Lowest level of a quantum-well structure with 200 meV barriers

In this cross-section the outer rectangles reach to infinity. The inner columns are 3, 4 and 5 nm wide, and the inner rows, from the top, 6 and 6 nm high.

  1    2    3   [4]   5
  6   [7]  [8]  [9]  10
[11] [12] [13] [14] [15]
 16  [17]  18   19   20

Brackets mark the well material, with V = 0 and effective mass m = 0.1. Elsewhere V = 200 meV and m = 0.1. Bound the lowest level E of −∇·c∇ + V in the plane, where c = (38.1/m) meV·nm², and its binding energy below the continuum of the quantum wells. Where is the coarse lower bound's slack?

Bounds, including those on the binding energy, are rounded outwards (lower ones down, upper ones up). Gaps and binding energies come from the printed bounds.

In meV and nm, c = 381.0 throughout. Motion along any one column or row costs at least that line's one-dimensional lowest level ε.

line | well widths | ε ≥
column 1, 6, 11, 16 | 6 nm | 47.6
column 2, 7, 12, 17 | unbounded | 0
column 3, 8, 13, 18 | 12 nm | 17.1
column 4, 9, 14, 19 | unbounded | 0
column 5, 10, 15, 20 | 6 nm | 47.6
row 1, 2, 3, 4, 5 | 5 nm | 59.9
row 6, 7, 8, 9, 10 | 12 nm | 17.1
row 11, 12, 13, 14, 15 | unbounded | 0
row 16, 17, 18, 19, 20 | 3 nm | 101.9

The outermost lines put the continuum's edge between 47.6462 and 47.6463. With ε as the potential along the other axis, and c throughout, the adiabatic bound is E ≥ 17.9 by columns and 21.1 by rows. Hard walls around a 12×12 nm rectangle give E ≤ 381.0×π²/72 ≤ 52.3, too high to show binding.

Hersch's method gives each shared border its own number p, and adds p∫ψ² over that border to the energy on one side and −p∫ψ² on the other, which changes nothing in total. Each rectangle then separates into intervals with these Robin coefficients at their ends (c∂ψ/∂n + pψ = 0), and E is at least the lowest rectangle's level. The table gives each interval's two coefficients and its ground state, with rounded constants and coordinates measured within the rectangle, and adds up the exact levels, each rounded down.

rectangle | x ends: ground state | y ends: ground state | level ≥
1 | (open, −224): exp(0.588x) | (−124, open): exp(−0.325y) | 200 − 131.7 − 40.4 = 27.9
2 | (224, −40): sin(0.257x + 0.41) | (−274, open): exp(−0.719y) | 200 + 25.1 − 197.1 = 28.0
3 | (40, −126): cosh(0.353x + 0.31) | (−218, open): exp(−0.572y) | 200 − 47.5 − 124.8 = 27.7
4 | (126, 254): sin(0.362(5−x) + 0.50) | (−94, open): exp(−0.247y) | 50.0 − 23.2 = 26.8
5 | (−254, open): exp(−0.667x) | (−28, open): exp(−0.0735y) | 200 − 169.4 − 2.1 = 28.5
6 | (open, −202): exp(0.530x) | (−158, 124): cosh(0.415(6−y) + 1.1) | 200 − 107.1 − 65.8 = 27.1
7 | (202, −50): sin(0.212x + 0.38) | (−24, 274): sin(0.163(6−y) + 0.22) | 17.1 + 10.1 = 27.2
8 | (50, 4): cos(0.175x − 0.64) | (−2, 218): sin(0.201(6−y) + 0.34) | 11.7 + 15.4 = 27.1
9 | (−4, 214): sin(0.228(5−x) + 0.39) | (−12, 94): sin(0.139(6−y) + 0.51) | 19.7 + 7.3 = 27.0
10 | (−214, open): exp(−0.562x) | (−140, 28): cosh(0.373(6−y) + 0.20) | 200 − 120.2 − 53.1 = 26.7
11 | (open, −72): exp(0.189x) | (216, 158): sin(0.326y + 0.52) | −13.7 + 40.4 = 26.7
12 | (72, −26): cos(0.156x − 0.88) | (126, 24): sin(0.214y + 0.57) | 9.2 + 17.4 = 26.6
13 | (26, 16): cos(0.163x − 0.40) | (226, 2): sin(0.209y + 0.34) | 10.0 + 16.7 = 26.7
14 | (−16, 72): cos(0.131x + 0.31) | (262, 12): sin(0.231y + 0.32) | 6.5 + 20.2 = 26.7
15 | (−72, open): exp(−0.189x) | (252, 140): sin(0.326y + 0.46) | −13.7 + 40.5 = 26.8
16 | (open, −138): exp(0.362x) | (open, −216): exp(0.567y) | 200 − 50.0 − 122.5 = 27.5
17 | (138, 102): cos(0.424x − 0.71) | (open, −126): exp(0.331y) | 68.3 − 41.7 = 26.6
18 | (−102, −4): cosh(0.317(4−x) − 0.033) | (open, −226): exp(0.593y) | 200 − 38.4 − 134.1 = 27.5
19 | (4, 50): cos(0.154x − 0.068) | (open, −262): exp(0.688y) | 200 + 9.0 − 180.2 = 28.8
20 | (−50, open): exp(−0.131x) | (open, −252): exp(0.661y) | 200 − 6.6 − 166.7 = 26.7

Hence E ≥ 26.6, set by rectangles 12 and 17. Subdividing tightens this. Each row below uses the optimal p on its grid for the lower bound, and Rayleigh–Ritz with piecewise biquadratic functions for the upper one. Those end in exponential tails.

parts per inner side | per open side | numbers p | lower | upper | gap/binding | time
1 | 1 | 31 | 26.95 | 29.52 | 13% | 5 ms
2 | 2 | 142 | 27.49 | 27.90 | 2.1% | 20 ms
4 | 4 | 604 | 27.675 | 27.763 | 0.44% | 40 ms
8 | 8 | 2488 | 27.733 | 27.756 | 0.12% | 0.2 s
16 | 17 | 10676 | 27.7493 | 27.7550 | 0.029% | 1.4 s

It binds by 19.8912 to 19.8970 meV (the table divides by the first), where the adiabatic bound allows 26.6 and the certificate 21.1.

With undivided rectangles, the best p makes all 20 levels equal, and their Lagrange multipliers act as probabilities. On the best trial state the 20 inequalities have a total slack of 27.7550 − 26.95 ≈ 0.81. The shares, uncertified, are:

rectangle | multiplier | trial probability | slack
13 | 18.9% | 19.9% | 5.0%
8 | 17.9% | 18.0% | 4.6%
14 | 16.2% | 17.1% | 7.7%
9 | 15.9% | 15.9% | 8.6%
12 | 9.5% | 9.6% | 9.1%
7 | 5.6% | 5.7% | 4.3%
11 | 5.5% | 4.6% | 8.0%
15 | 4.4% | 3.6% | 8.4%
4 | 2.1% | 1.6% | 4.3%
10 | 0.6% | 0.7% | 12.5%
17 | 0.9% | 0.7% | 2.0%
6 | 0.6% | 0.7% | 12.3%
18 | 0.5% | 0.5% | 3.8%
3 | 0.5% | 0.5% | 5.6%
16 | 0.3% | 0.2% | 2.0%
5 | 0.1% | 0.1% | 0.8%
the other four together | 0.5% | 0.6% | 1.0%